Ground state of 6 logarithmic charges on the half-line x > −2 beside 2 fixed charges

6 classical unit charges move on the half-line x > −2, with the pair energy −ln|x − x′|. Each also has the energy U(x) = (1/2)x − 2 ln|x + 2| − 2 ln|x|, from a uniform field, a charge 2 fixed at −2 and a charge 2 fixed at 0. Find the lowest energy E₀, and how many charges lie on each side of 0.

Bounds, including the cost of any other n, are rounded outwards (lower ones down, upper ones up). Gaps come from the printed bounds.

With the order fixed, and the number n of charges left of 0, every term is convex, so the energy lies above its tangent plane and a stationary point is that sector's minimum. Following Stieltjes, let y = Π(x − x_i). The force on x_i from the other mobile charges is y″/(2y′), and must equal U′ = 1/2 − 2/(x + 2) − 2/x. So (x² + 2x)y″ + (−x² + 6x + 8)y′ vanishes at all 6 zeros of y, and is a multiple of y. The leading power fixes the factor as −6x + λ, with λ still free.

Moving −6xy to the left leaves a tridiagonal eigenvalue problem for λ:
1 ↦ 6x
x ↦ 5x² + 6x + 8
x² ↦ 4x³ + 14x² + 20x
x³ ↦ 3x⁴ + 24x³ + 36x²
x⁴ ↦ 2x⁵ + 36x⁴ + 56x³
x⁵ ↦ x⁶ + 50x⁵ + 80x⁴
x⁶ ↦ 66x⁶ + 108x⁵
The leading minors of λ minus this matrix, by the three-term recursion, are
λ
λ² − 6λ − 48
λ³ − 20λ² − 64λ + 672
λ⁴ − 44λ³ + 272λ² + 3072λ − 9216
λ⁵ − 80λ⁴ + 1688λ³ − 3360λ² − 109056λ + 218880
λ⁶ − 130λ⁵ + 5528λ⁴ − 80720λ³ + 15424λ² + 5180160λ − 9469440
λ⁷ − 196λ⁶ + 14000λ⁵ − 436928λ⁴ + 5160640λ³ + 4525056λ² − 339581952λ + 601344000

The last has 7 real roots. Each gives a y with a different n, as isolating its zeros in interval arithmetic shows, so every sector is covered. Σx and E use the unrounded zeros.
λ | Σx | zeros | n | E, at least
−7.104 | 73.104 | 2.484, 5.111, 8.464, 12.737, 18.285, 26.022 | 0 | −52.717306
1.909 | 64.091 | −1.232, 3.928, 7.384, 11.702, 17.276, 25.031 | 1 | −51.8763
12.192 | 53.808 | −1.466, −0.825, 5.891, 10.372, 16.019, 23.816 | 2 | −47.6522
24.256 | 41.744 | −1.6, −1.117, −0.573, 8.455, 14.336, 22.243 | 3 | −39.8405
38.261 | 27.739 | −1.689, −1.308, −0.861, −0.417, 11.888, 20.125 | 4 | −28.1053
54.25 | 11.75 | −1.751, −1.442, −1.069, −0.676, −0.316, 17.005 | 5 | −12.0613
72.235 | −6.235 | −1.796, −1.541, −1.226, −0.881, −0.542, −0.248 | 6 | 8.7533
Each sector attains its E, so −52.717306 ≤ E₀ ≤ −52.717305, with n = 0. Any other n costs at least 0.84 more. For n = 0, y ≈ x⁶ − 73.10x⁵ + 2033x⁴ − 27264x³ + 183500x² − 578400x + 651300.

Cluster bounds, for comparison. Averaging over all subsets of m charges, E is 30/(m(m − 1)) times the mean energy of a subset in the weaker field tU, with t = (m − 1)/5. The same equation gives a subset's minimum. The last column is the gap per pair, relative to the unit coupling.
m | t | best positions | minimum | factor | lower bound | gap
2 | 1/5 | 4.127, 20.207 | −4.07885 | 15 | −61.183 | 56%
3 | 2/5 | 3.317, 10.445, 22.768 | −11.39525 | 5 | −56.977 | 28%
4 | 3/5 | 2.909, 7.439, 14.114, 24.26 | −21.96269 | 5/2 | −54.907 | 15%
5 | 4/5 | 2.658, 5.978, 10.465, 16.538, 25.274 | −35.74453 | 3/2 | −53.617 | 6.0%